Anticommutation bounds for the XY model on a centred octahedron

With Pauli matrices X, Y, Z on 7 sites, H is the sum of
2XᵢXⱼ − YᵢYⱼ on i–j = 1–2, 1–3, 1–4, 1–5, 1–7, 2–3, 2–5, 2–6, 2–7, 3–4, 3–6, 3–7, 4–5, 4–6, 4–7, 5–6, 5–7, 6–7
Bound its lowest eigenvalue E₀.

Bounds, including those on the stars' eigenvalues, are rounded outwards (lower ones down, upper ones up). Percentages come from the printed bounds.

The 36 terms alone give E₀ ≥ −18×2 − 18×1 = −54. If strings P anticommute in pairs, (Σ cP)² = Σ c². Split H into such groups, and add up their minima:
  2X₁X₂ − Y₁Y₄ ≥ −√5
  −Y₁Y₂ + 2X₁X₇ ≥ −√5
  2X₁X₃ − Y₁Y₇ ≥ −√5
  −Y₁Y₃ + 2X₃X₆ ≥ −√5
  2X₁X₄ − Y₁Y₅ ≥ −√5
  2X₁X₅ − Y₅Y₆ ≥ −√5
  2X₂X₃ − Y₂Y₅ ≥ −√5
  −Y₂Y₃ + 2X₂X₅ ≥ −√5
  2X₂X₆ − Y₃Y₆ ≥ −√5
  −Y₂Y₆ + 2X₆X₇ ≥ −√5
  2X₂X₇ − Y₃Y₇ ≥ −√5
  −Y₂Y₇ + 2X₅X₇ ≥ −√5
  2X₃X₄ − Y₄Y₆ ≥ −√5
  −Y₃Y₄ + 2X₃X₇ ≥ −√5
  2X₄X₅ − Y₄Y₇ ≥ −√5
  −Y₄Y₅ + 2X₄X₆ ≥ −√5
  2X₄X₇ − Y₅Y₇ ≥ −√5
  2X₅X₆ − Y₆Y₇ ≥ −√5
So E₀ ≥ −18×√5 ≥ −40.250.

Or split H into stars, each with half of each of one site's bonds. Their lowest eigenvalues are at least −5.169 for {1…6} and −6.159 for {7}, so E₀ ≥ −37.173.

From above, take a stabilizer state with Y₁Y₂ = Y₁Y₃ = Y₁Y₄ = Y₁Y₅ = Y₁Y₇ = Y₂Y₆ = +1. Then Y₂Y₃ = Y₁Y₂·Y₁Y₃ = +1, Y₂Y₅ = Y₁Y₂·Y₁Y₅ = +1, Y₂Y₇ = Y₁Y₂·Y₁Y₇ = +1, Y₃Y₄ = Y₁Y₃·Y₁Y₄ = +1, Y₃Y₆ = Y₁Y₂·Y₁Y₃·Y₂Y₆ = +1, Y₃Y₇ = Y₁Y₃·Y₁Y₇ = +1, Y₄Y₅ = Y₁Y₄·Y₁Y₅ = +1, Y₄Y₆ = Y₁Y₂·Y₁Y₄·Y₂Y₆ = +1, Y₄Y₇ = Y₁Y₄·Y₁Y₇ = +1, Y₅Y₆ = Y₁Y₂·Y₁Y₅·Y₂Y₆ = +1, Y₅Y₇ = Y₁Y₅·Y₁Y₇ = +1 and Y₆Y₇ = Y₁Y₂·Y₁Y₇·Y₂Y₆ = +1. The other 18 terms average 0, as each anticommutes with one of these (X₁X₂ with Y₁Y₃, X₁X₃ with Y₁Y₂, X₁X₄ with Y₁Y₂, X₁X₅ with Y₁Y₂, X₁X₇ with Y₁Y₂, X₂X₃ with Y₁Y₂, X₂X₅ with Y₁Y₂, X₂X₆ with Y₁Y₂, …). So E₀ ≤ −18×1 = −18.

Diagonalization certifies −20.85912 ≤ E₀ ≤ −20.85911. Relative to that upper bound, the groups are 93% off, the stars 78% and the stabilizer state 14%. A moment bound minimizes ⟨H⟩ requiring only ⟨O†O⟩ ≥ 0, for O in the span of 1 and:
  the 21 single Paulis (9 moments after symmetry): E₀ ≥ −31.001, 49% off
  the 36 terms, knowing only which anticommute (Lovász): E₀ ≥ −40.250, 93% off
  the terms, with their true products (22 moments): E₀ ≥ −22.858, 9.6% off
  + all strings on a site or bond (54 moments, 0.1 s): E₀ ≥ −21.480, 3.0% off
  + products of touching terms (77 moments, 1 s): E₀ ≥ −20.85912, <0.001% off
  + products of any two terms (105 moments, 13 s): E₀ ≥ −20.85912, <0.001% off

Uncertified means of each type of term:
term | Lovász | last relaxation | a ground state
XX | −0.894 | −0.141 | −0.141
YY | 0.447 | 0.876 | 0.876